Cutting a 12-site piece of the triangular lattice into fragments: lower bounds in the attractive Hubbard model

The sites, with one orbital each, lie on a triangular grid:

 1   2
   3   4   5   6
         7   8   9
  10  11
    12

The 18 nearest-neighbour bonds are 1–2–3–4–5–6, 7–8–9, 10–11–12, 1–3, 2–4, 4–7, 5–7, 5–8, 6–8, 6–9, 7–11 and 10–12. The Hamiltonian is H = −Σ tᵢⱼhᵢⱼ + U Σ nᵢ↑nᵢ↓, where hᵢⱼ = Σσ (c†ᵢσ cⱼσ + h.c.) hops along a bond. The hopping tᵢⱼ is −2 on 5–8, and −1 on the other bonds, with U = −4.

We bound E₀, the lowest energy of this finite lattice model with six electrons, using interacting pieces of at most five sites.

Bounds are rounded outwards (lower ones down, upper ones up, after a tiny safety margin that can shift even round values). Gaps and percentages come from the printed numbers.

From above, the best determinant found gives −17.404 and a Lanczos vector of spin 0 over 48,400 determinants gives E₀ ≤ −18.399, with a hopping energy of −9.69. For a lower bound, put xᵢ = nᵢ − 1 and qᵢ = xᵢ²/2. Since Σxᵢ = −6, the on-site terms equal −4Σqᵢ + 12, and any multiple μ(Σxᵢ + 6) can be subtracted. If H is cut into pieces, E₀ is at least the sum of their lowest eigenvalues, each taken over all electron numbers N and spins S (Anderson's bound).

Start with the bonds. Each term is shared equally among those of the 18 pieces that contain it. Here μ = −2.4, which leaves a constant of 26.4. Like pieces share a row.

piece | how many | N, S | energy ≥
h₁₂ − 2q₁ − (4/3)q₂ + 1.2x₁ + 0.8x₂ | 5 | 0, 0 | −3.667
h₂₃ − (4/3)(q₂ + q₃) + 0.8(x₂ + x₃) | 1 | 0, 0 | −2.934
h₂₄ − (4/3)q₂ − q₄ + 0.8x₂ + 0.6x₄ | 5 | 2, 0 | −2.684
h₄₅ − (q₄ + q₅) + 0.6(x₄ + x₅) | 4 | 2, 0 | −2.562
2h₅₈ − (q₅ + q₈) + 0.6(x₅ + x₈) | 1 | 2, 0 | −4.532
h₈₉ − q₈ − 2q₉ + 0.6x₈ + 1.2x₉ | 1 | 0, 0 | −3.301
h₁₀,₁₂ − 2(q₁₀ + q₁₂) + 1.2(x₁₀ + x₁₂) | 1 | 0, 0 | −4.401

So E₀ ≥ 26.4 − 5×3.667 − 2.934 − 5×2.684 − 4×2.562 − 4.532 − 3.301 − 4.401 = −30.771. The pieces' ground states disagree: ⟨q₈⟩ is 0.281 in {5, 8} but 0.500 in {8, 9} (the symmetry-averaged trial state has 0.349). Moving a little of a term to the piece where it contributes the higher energy raises the sum.

The next table tunes the shares, then adds a free-electron piece that spans the whole graph (its minimum is −Σ|one-electron levels|), and then lets overlapping pieces trade terms Sᵢ·Sⱼ, xᵢxⱼ and longer hops that cancel in the sum. Each entry has its own tuned μ. A piece that lies inside a larger one is dropped. A linking piece is a bond that those rings miss, with its neighbours if that makes at most six.

pieces | how many | sites in each | equal | tuned | free piece | trades | gap/hopping energy | seconds
bonds | 18 | 2 | −30.61 | −28.39 | −21.76 | −21.76 | 35% | 2.4
stars (a site and its neighbours) | 6 | 4–5 | −20.61 | −19.15 | −19.15 | −19.04 | 6.6% | 6.4
connected triples | 26 | 3 | −25.56 | −20.65 | −20.35 | −20.16 | 18% | 9.1
triangles with linking pieces | 8 | 2–3 | −22.25 | −20.83 | −20.45 | −20.43 | 21% | 1.7
connected sets of four | 42 | 4 | −25.93 | −19.54 | −19.54 | −19.35 | 9.8% | 30
fused triangles (joined in pairs where they share a bond) with linking pieces | 6 | 2–4 | −20.84 | −19.83 | −19.76 | −19.74 | 14% | 0.9

For the stars, the three steps remove 66%, 0% and 5% of the equal shares' gap.

Here is a whole certificate on the stars, with the shares from the column “tuned” rounded. Here μ = −0.8, which leaves a constant of 16.8. A piece's slack is its mean in the trial state less its bound.

piece | copies | N, S | energy ≥ | slack
h₁₂ + h₁₃ + 0.72h₂₃ + 0.43(h₂₄ + h₃₄) − 4q₁ − 2.86(q₂ + q₃) + 0.26q₄ + 0.8x₁ + 0.61(x₂ + x₃) + 0.31x₄ | 1 | 2, 0 | −7.064 | 0.064
0.28h₂₃ + 0.57(h₂₄ + h₃₄) + 0.21h₄₅ + 0.22h₄₇ + 0.02h₅₇ − 1.14(q₂ + q₃) − 2.87q₄ + 0.03q₅ − 0.05q₇ + 0.19(x₂ + x₃) + 0.44x₄ + 0.02(x₅ + x₇) | 1 | 3, 1/2 | −3.622 | 0.167
0.21h₄₅ + 0.06h₄₇ + 0.36h₅₆ + 0.17h₅₇ + 0.54h₅₈ + 0.22h₆₈ + 0.15h₇₈ − 0.01q₄ − 1.44q₅ − 1.27q₆ + 0.04q₇ − 0.85q₈ + 0.01x₄ + 0.25x₅ + 0.17x₆ + 0.09x₇ + 0.16x₈ | 1 | 4, 0 | −2.814 | 0.076
0.58h₄₅ + 0.72(h₄₇ + h₅₈) + 0.63h₅₇ + 0.7h₇₈ + 0.65h₇,₁₁ − 1.38q₄ − 1.63q₅ − 4.16q₇ − 1.26q₈ − 1.22q₁₁ + 0.04x₄ + 0.28x₅ + 0.48x₇ + 0.05x₈ + 0.14x₁₁ | 1 | 6, 0 | −7.128 | 0.304
0.64h₅₆ + 0.18h₅₇ + 0.74h₅₈ + 0.78h₆₈ + h₆₉ + h₈₉ + 0.15h₇₈ − 0.96q₅ − 2.73q₆ + 0.05q₇ − 1.89q₈ − 4q₉ + 0.25x₅ + 0.63x₆ + 0.07x₇ + 0.59x₈ + 0.8x₉ | 1 | 2, 0 | −7.607 | 0.124
0.35h₇,₁₁ + h₁₀,₁₁ + h₁₀,₁₂ + h₁₁,₁₂ + 0.12q₇ − 4(q₁₀ + q₁₂) − 2.78q₁₁ + 0.14x₇ + 0.8(x₁₀ + x₁₂) + 0.66x₁₁ | 1 | 1, 1/2 | −7.731 | 0.031

So E₀ ≥ 16.8 − 7.064 − 3.622 − 2.814 − 7.128 − 7.607 − 7.731 = −19.166. The slacks add up to 0.766, which is this certificate's gap up to rounding, and 40% of that lies in the piece on {4, 5, 7, 8, 11}. The best entry in the table of all the cuts gives −19.04 ≤ E₀ ≤ −18.399.